Is there a complete gap above band 1 of a centred rectangular lattice with plane group c2mm?

An atom in the infinite continuum has H = −∇² + V with

V = −8 cos x cos y + 6 cos 2x cos 2y.

The coordinates are the phases bᵢ·r of the conventional cell's reciprocal basis, so ∇² = ∂x² + 1.5∂y², with energies in units of ħ²b₁²/2m. Reciprocal vectors G = (h, j) have integer entries with h + j even, and |G|² = h² + 1.5j². Bound Δ = min E₂(k) − max E₁(k), over the whole Brillouin zone of the primitive cell.

Bounds are rounded outwards (lower ones down, upper ones up), and squared distances are rounded up. Percentages and bounds on Δ come from the printed numbers, unless marked “before rounding” or “by slope”.

Term by term V ≥ −(8×1 + 6×1) = −14, and subdividing the cell proves V ≥ v = −7.34. Treated as separate oscillators (uncertified), the wells give no gap above band 1, to the digits shown.

well at (in units of π) | per primitive cell | V | curvatures κ | quanta √(2κ) | lowest level
(0, 0.39) | 4 | −7.33 | 21.3, 32.0 | 6.53, 8.00 | −0.07

Symmetry and time reversal leave 1/4 of the zone, a quadrilateral with corners Γ = (0, 0), (1, 0), (1, 1/6) and (0, 5/6), where |k|² ≤ 25/24. Plane waves up to a cutoff give upper bounds. On the rest H(k) ≥ d(G) = (|G| − |k|max)² − 7.34. If every d exceeds −1.1, subtracting Σ V|G⟩⟨G|V/(d + 1.1) over them (Schur) gives a lower matrix, whose levels below −1.1 are lower bounds at every k. Where a coarse search puts the edges, the two matrices give:

G² up to | waves | least d | E₁ at (1, 0) | E₂ at (1, 0)
6 | 9 | (√10 − 1.02)² − 7.34 ≈ −2.8 | ≤ −2.80, no lower bound | ≤ −0.42, no lower bound
16 | 23 | (√22 − 1.02)² − 7.34 ≈ 6.1 | [−3.23, −2.94] | [−1.58, −1.38]
38.5 | 51 | (√40 − 1.02)² − 7.34 ≈ 20.8 | [−3.0635, −3.0614] | [−1.4694, −1.4626]
74.5 | 99 | (√82.5 − 1.02)² − 7.34 ≈ 57.7 | [−3.06263, −3.06261] | [−1.46679, −1.46676]

With 99 waves, the symmetry points and corners show that Δ ≤ −1.46 + 3.07 = 1.61:

k | levels for V = 0 | E₁ | E₂
Γ | 0, 5/2 (×4) | [−3.18, −3.17] | [−1.25, −1.24]
(1/2, 1/2) | 5/8 (×2) | [−3.12, −3.11] | [−1.40, −1.39]
(1, 0) | 1 (×2) | [−3.07, −3.06] | [−1.47, −1.46]
(1, 1/6) | 25/24 (×3) | [−3.07, −3.06] | [−1.46, −1.45]

In between, use that H(k) − |k|² is affine in k. Cut the domain into six cells and freeze the lowest state of each centre. Its energy is at least E₁ and convex in k, so the corners prove E₁ ≤ −2.81:

corners | top Ritz value there
Γ, (1/2, 0), (1/2, 1/12) | −3.08, −3.09, −3.08
Γ, (1/2, 1/12), (1/2, 1/2) | −3.02, −3.08, −2.93
Γ, (1/2, 1/2), (0, 5/6) | −2.86, −2.99, −2.81
(1/2, 0), (1, 0), (1/2, 1/12) | −3.08, −2.92, −3.08
(1/2, 1/12), (1, 0), (1, 1/6) | −2.99, −3.01, −3.02
(1/2, 1/12), (1, 1/6), (1/2, 1/2) | −3.03, −2.93, −3.00

For E₂, cut the domain afresh, and in each cell add to the lower matrix a large multiple of the projector on the centre's lowest state. That has rank one, so the least eigenvalue μ is still at most E₂. For any point c, μ − |k − c|² is concave in k, so its least value at the corners bounds the whole cell. With rounded entries this gives E₂ ≥ −1.69:

corners | μ there | c | squared distance to c | least difference
Γ, (1/2, 0), (1/2, 1/12) | −1.33, −1.38, −1.39 | (0.31, 0.05) | 0.10, 0.04, 0.04 | −1.43
Γ, (1/2, 1/12), (1/2, 1/2) | −1.34, −1.38, −1.50 | (0.31, 0.31) | 0.25, 0.12, 0.10 | −1.60
Γ, (1/2, 1/2), (0, 5/6) | −1.31, −1.51, −1.50 | (0.09, 0.49) | 0.37, 0.17, 0.19 | −1.69
(1/2, 0), (1, 0), (1/2, 1/12) | −1.39, −1.59, −1.39 | (0.94, 0.01) | 0.20, 0.01, 0.21 | −1.60
(1/2, 1/12), (1, 0), (1, 1/6) | −1.48, −1.51, −1.49 | (0.78, 0.04) | 0.09, 0.06, 0.08 | −1.57
(1/2, 1/12), (1, 1/6), (1/2, 1/2) | −1.41, −1.57, −1.41 | (0.85, 0.27) | 0.18, 0.04, 0.21 | −1.62

Conversely, E₁ ≥ −3.062621 at (1, 0) and E₂ ≤ −1.466764 there too, so Δ ≤ 1.595857. The slack is the distance to that, as a share of its size. Now bisect the worst cell repeatedly, each half keeping its parent's bound if that is better. Here the corner values and distances aren't rounded. For comparison, the last column uses only that √(E + 7.34) has slope at most 1 in k, with at least as many cells.

cells | max E₁ ≤ | min E₂ ≥ | Δ ≥ | slack | time | Δ ≥, by slope
2 + 2 | −2.60 | −2.13 | 0.47 | 71% | 19 ms | −4.50
6 + 6 | −2.81 | −1.68 | 1.13 | 29% | 80 ms | −2.75
24 + 24 | −3.042 | −1.485 | 1.557 | 2.4% | 0.3 s | −0.39
100 + 100 | −3.062568 | −1.466783 | 1.595785 | 0.0045% | 1.5 s | 0.77

So 1.595785 ≤ Δ ≤ 1.595857, and the gap is complete. Before rounding, the cutoff's uncertainty in the two levels behind the upper bound makes up 33% of this interval. Discarding the cells whose bounds rule them out puts the maximum within 0.064 of (1, 0) and the minimum within 0.032 of (1, 0), up to symmetry.

The same proof at other depths gives:

V scaled by | max E₁ | min E₂ | Δ
0.25 | [0.19, 0.20] | [0.76, 0.77] | [0.56, 0.58]
0.5 | [−0.86, −0.84] | [0.28, 0.29] | [1.12, 1.15]
0.75 | [−1.95, −1.94] | [−0.51, −0.50] | [1.43, 1.45]
1 | [−3.062621, −3.062568] | [−1.466783, −1.466764] | [1.595785, 1.595857]